Weighted Anderson clusters for a spin-½ Heisenberg strip with three sites, one square and three pentagons per cell

Each cell n ∈ ℤ has spins aₙ, bₙ and cₙ of length ½ (ħ = 1), and

H = Σₙ [−aₙ·bₙ − bₙ·cₙ₊₁ + aₙ·cₙ + cₙ·aₙ₊₁ − cₙ·aₙ₊₂].

Bound the ground-state energy per cell, e, by sharing each coupling among its copies in a finite cluster, equally and then optimally.

Gaps come from the printed, rounded bounds.

If the translates of K add up to H, then e is at least K's lowest level. All bounds are verified and rounded outwards. On the consecutive sites b₁, c₁, a₂, b₂, c₂, a₃ (written b₁…a₃), equal shares give

K = −a₂·b₂ − b₁·c₂ + a₂·c₂ + (1/2) (c₁·a₂ + c₂·a₃) − c₁·a₃.

The sectors of K begin at −1.395 for total spin 0 (5 multiplets), −1.367 for 1 (9), −1.208 for 2 (5) and −0.25 for 3 (1). The lowest is a root of 256λ⁴ − 128λ³ − 960λ² − 376λ + 27. So e ≥ −1.395.

On a₁…a₃, equal shares give

K = −(1/2) (a₁·b₁ + a₂·b₂) − b₁·c₂ + (1/2) (a₁·c₁ + a₂·c₂ + c₁·a₂ + c₂·a₃) − c₁·a₃.

The sectors of K begin at −1.382 for total spin ½ (14 multiplets), −1.299 for 3/2 (14), −0.866 for 5/2 (6) and −0.25 for 7/2 (1). So e ≥ −1.382.

The lowest multiplet has ⟨a₁·b₁⟩ = 0.17 and ⟨a₂·b₂⟩ = 0.23; ⟨a₁·c₁⟩ = −0.63 and ⟨a₂·c₂⟩ = −0.41; ⟨c₁·a₂⟩ = −0.01 and ⟨c₂·a₃⟩ = −0.44. To first order, moving part of a positive coupling to a copy with a higher mean, or of a negative coupling to a copy with a lower mean, raises the level. Optimizing and rounding gives

K = −a₁·b₁ − b₁·c₂ + 0.4 a₁·c₁ + 0.6 a₂·c₂ + 0.65 c₁·a₂ + 0.35 c₂·a₃ − c₁·a₃.

The sectors of K begin at −1.314 for total spin ½, −1.301 for 3/2, −1.133 for 5/2 and −0.25 for 7/2. So e ≥ −1.314. These shares leave b₂ out altogether.

Matrix-product states of bond dimension χ give e ≤ −1.147 (χ = 2), −1.167 (χ = 4), −1.182 (χ = 8), −1.188 (χ = 16), −1.191 (χ = 32) and −1.192 (χ = 48). For 12 of the 23 clusters tried, picked by their results, the table has the lower bound with equal shares, that level's total spin, and the bound with optimized shares. A gap is the distance to −1.192 as a fraction of |e| ≈ 1.192.

cluster | spins | states | equal shares | total spin | gap | optimized | gap | time
b₁…a₃ | 6 | 64 | −1.395 | 0 | 17% | −1.395 | 17% | 0.01 s
c₁…c₃ | 7 | 128 | −1.351 | ½ | 13% | −1.308 | 9.7% | 0.03 s
c₁…a₄ | 8 | 256 | −1.392 | 1 | 17% | −1.280 | 7.4% | 0.08 s
a₁…c₃ | 9 | 512 | −1.348 | 3/2 | 13% | −1.277 | 7.1% | 0.2 s
a₁…a₄ | 10 | 1024 | −1.325 | 0 | 11% | −1.252 | 5.0% | 0.3 s
b₁…b₄ | 10 | 1024 | −1.369 | 2 | 15% | −1.274 | 6.9% | 0.3 s
c₁…c₄ | 10 | 1024 | −1.319 | 0 | 11% | −1.252 | 5.0% | 0.3 s
c₁…a₅ | 11 | 2048 | −1.321 | ½ | 11% | −1.247 | 4.6% | 0.4 s
a₁…c₄ | 12 | 4096 | −1.290 | 0 | 8.2% | −1.245 | 4.4% | 0.8 s
c₁…c₅ | 13 | 8192 | −1.283 | ½ | 7.6% | −1.236 | 3.7% | 2 s
c₁…a₆ | 14 | 16384 | −1.293 | 0 | 8.5% | −1.230 | 3.2% | 6 s
a₁…b₅ | 14 | 16384 | −1.279 | 1 | 7.3% | −1.234 | 3.5% | 5 s

So −1.230 ≤ e ≤ −1.192. The lower bound comes from the row c₁…a₆, whose shares are listed below. Optimized, a₁…c₃ already beats the −1.279 of 14 spins with equal shares. On c₁…a₅ optimizing gains 0.074. With the rest kept equal, reweighting aₙ·bₙ, bₙ·cₙ₊₁ and cₙ·aₙ₊₂ alone recovers 6% of the unrounded gain; aₙ·cₙ and cₙ·aₙ₊₁ alone, 90% (separate gains need not add up).

On c₁…a₆, the rounded shares below, listed from left to right, prove e ≥ −1.230. At the optimum, some state of the lowest level gives all copies of a term one mean. The means are uncertified.

term | copies' means at equal shares | new shares | common mean at the optimum | trial state
aₙ·bₙ | 0.21, 0.19, 0.21, 0.24 | −0.27, −0.39, −0.3, −0.04 | 0.222 | 0.214
bₙ·cₙ₊₁ | 0.22, 0.21, 0.23 | −0.3, −0.41, −0.29 | 0.223 | 0.214
aₙ·cₙ | −0.50, −0.50, −0.44, −0.34 | 0.15, 0.34, 0.34, 0.17 | −0.349 | −0.349
cₙ·aₙ₊₁ | −0.41, 0.03, −0.15, −0.14, −0.46 | 0.04, 0.26, 0.39, 0.26, 0.05 | −0.240 | −0.242
cₙ·aₙ₊₂ | 0.18, 0.20, 0.20, 0.16 | −0.15, −0.34, −0.36, −0.15 | 0.195 | 0.173

Periodic rings have the uncertified energies per cell −1.1811 for 3 cells (above [−1.230, −1.192]), −1.2342 for 4 (below) and −1.1586 for 5 (above).

With coupling J on aₙ·bₙ, bₙ·cₙ₊₁ and cₙ·aₙ₊₂, the cluster a₁…a₃ has these rounded best shares. The upper bounds use χ ≤ 16.

J | equal-share bound | shares of aₙ·bₙ | aₙ·cₙ | cₙ·aₙ₊₁ | e ≥ | e ≤
−0.25 | −0.999 | −0.2, −0.05 | 0.2, 0.8 | 0.6, 0.4 | −0.928 | −0.878
−0.5 | −1.097 | −0.4, −0.1 | 0.3, 0.7 | 0.7, 0.3 | −1.024 | −0.922
−1.5 | −1.715 | −1.5, 0 | 0.35, 0.65 | 0.65, 0.35 | −1.654 | −1.499
−2 | −2.066 | −2, 0 | 0.36, 0.64 | 0.62, 0.38 | −2.00701 | −1.854